Ground state of a quantum tree with five Dirichlet ends

The wires are AB, AC, EG, FI, BO, FO of length 1; BD, CF, DE, EH, AO, CO, DO of length 2. On each, the Hamiltonian is −d²/dx². At an end marked O, ψ = 0. At the vertices A to I, ψ is continuous and its outgoing slopes add up to zero. Bound the lowest level λ₁.

Bounds are rounded outwards (lower ones down, upper ones up), and the tabulated energies are rounded up. Gaps come from the printed bounds.

The total length is 20, and cutting DE, EG, EH or FI would isolate a part from O, so rearrangement onto an interval with one free end gives λ₁ ≥ π²/1600 ≥ 0.00616.

The torsion function w solves −w″ = 1. Its vertex values, named after the vertices, obey Σ(own − neighbour's)/ℓ = Σℓ/2, summed over a vertex's wires, of lengths ℓ:

5A − 2B − 2C = 4
−2A + 5B − D = 4
−2A + 4C − F = 5
−B + 3D − E = 6
−D + 4E − 2G − H = 5
−C + 5F − 2I = 4
−2E + 2G = 1
−E + H = 2
−2F + 2I = 1

So (A, B, C, D, E, F, G, H, I) = (2480, 2564, 2440, 5468, 10252, 1810, 10551, 11448, 2109)/598.

wire | ℓ | w, with x from the first end | maximum | ∫w | ∫w²
AB | 1 | 1240/299 + 383x/598 − x²/2 | 4.352 at x = 383/598 | 4.30 | 18.5
AC | 1 | 1240/299 + 259x/598 − x²/2 | 4.241 at x = 259/598 | 4.20 | 17.6
BD | 2 | 1282/299 + 1025x/299 − x²/2 | 9.144 at D | 14.10 | 103.4
CF | 2 | 1220/299 + 283x/598 − x²/2 | 4.192 at x = 283/598 | 7.77 | 30.4
DE | 2 | 2734/299 + 5x − x²/2 | 17.14 at E | 26.95 | 374.0
EG | 1 | 5126/299 + x − x²/2 | 17.64 at G | 17.48 | 305.5
EH | 2 | 5126/299 + 2x − x²/2 | 19.144 at H | 36.95 | 683.5
FI | 1 | 905/299 + x − x²/2 | 3.527 at I | 3.36 | 11.3
AO | 2 | 1240/299 − 321x/299 − x²/2 | 4.147 at A | 4.81 | 14.5
BO | 1 | 1282/299 − 2265x/598 − x²/2 | 4.288 at B | 2.23 | 6.5
CO | 2 | 1220/299 − 311x/299 − x²/2 | 4.080 at C | 4.75 | 14.1
DO | 2 | 2734/299 − 1068x/299 − x²/2 | 9.144 at D | 9.81 | 62.1
FO | 1 | 905/299 − 1511x/598 − x²/2 | 3.027 at F | 1.60 | 3.3

For a positive function, the least value of −w″/w is a lower bound (Barta), so λ₁ ≥ 1/max w ≥ 0.05223. As a trial state, w gives λ₁ ≤ ∫w/∫w² ≈ 138.31/1644.7, at most 0.08410.

A bound on λ₂ comes from the trace of the Green function. Between vertices it is the inverse R of the conductance matrix, and 299R has the lower triangle

A: 198
B: 88 172
C: 108 48 222
D: 44 86 24 342
E: 44 86 24 342 940
F: 36 16 74 8 8 224
G: 44 86 24 342 940 8 1239
H: 44 86 24 342 940 8 940 1538
I: 36 16 74 8 8 224 8 8 523

Setting ψ = 0 at all vertices lowers no level, and reduces Σ1/λₙ by T = Σℓ(Rᵤᵤ + Rᵤᵥ + Rᵥᵥ)/3 = (458 + 528 + 1200 + 1040 + 3248 + 3119 + 6836 + 971 + 396 + 172 + 444 + 684 + 224)/897 = 280/13. It leaves the lowest levels π²/4 and π²/4. So 1/λ₁ ≤ T + 4/π², or λ₁ ≥ 0.04557, and 1/λ₂ ≤ T + 8/π² − 1/0.08410, or λ₂ ≥ 0.0956.

With more digits, the energy of w is 138.310/1644.69 ≈ 0.084095, and its variance is 20/1644.69 − 0.084095² ≈ 0.005088. Temple's bound is 0.084095 − 0.005088/(0.0956 − 0.084095), which leaves nothing. Each further step solves −v″ = w and replaces w by v. The table gives its energy and variance, and Temple's bound both with λ₂ ≥ 0.0956 and with λ₂ ≥ 0.34, which an exact count of levels proves.

step | upper | variance | lower, with 0.0956 | with 0.34 | smaller gap/upper | time so far
1 | 0.08410 | 0.005088 | no bound | 0.06421 | 24% | <1 ms
2 | 0.070331 | 0.000168 | 0.06368 | 0.06970 | 0.90% | 2 ms
3 | 0.0697388 | 7.02×10⁻⁶ | 0.069467 | 0.069712 | 0.038% | 4 ms
4 | 0.06971394 | 2.94×10⁻⁷ | 0.0697025 | 0.0697128 | 0.0016% | 6 ms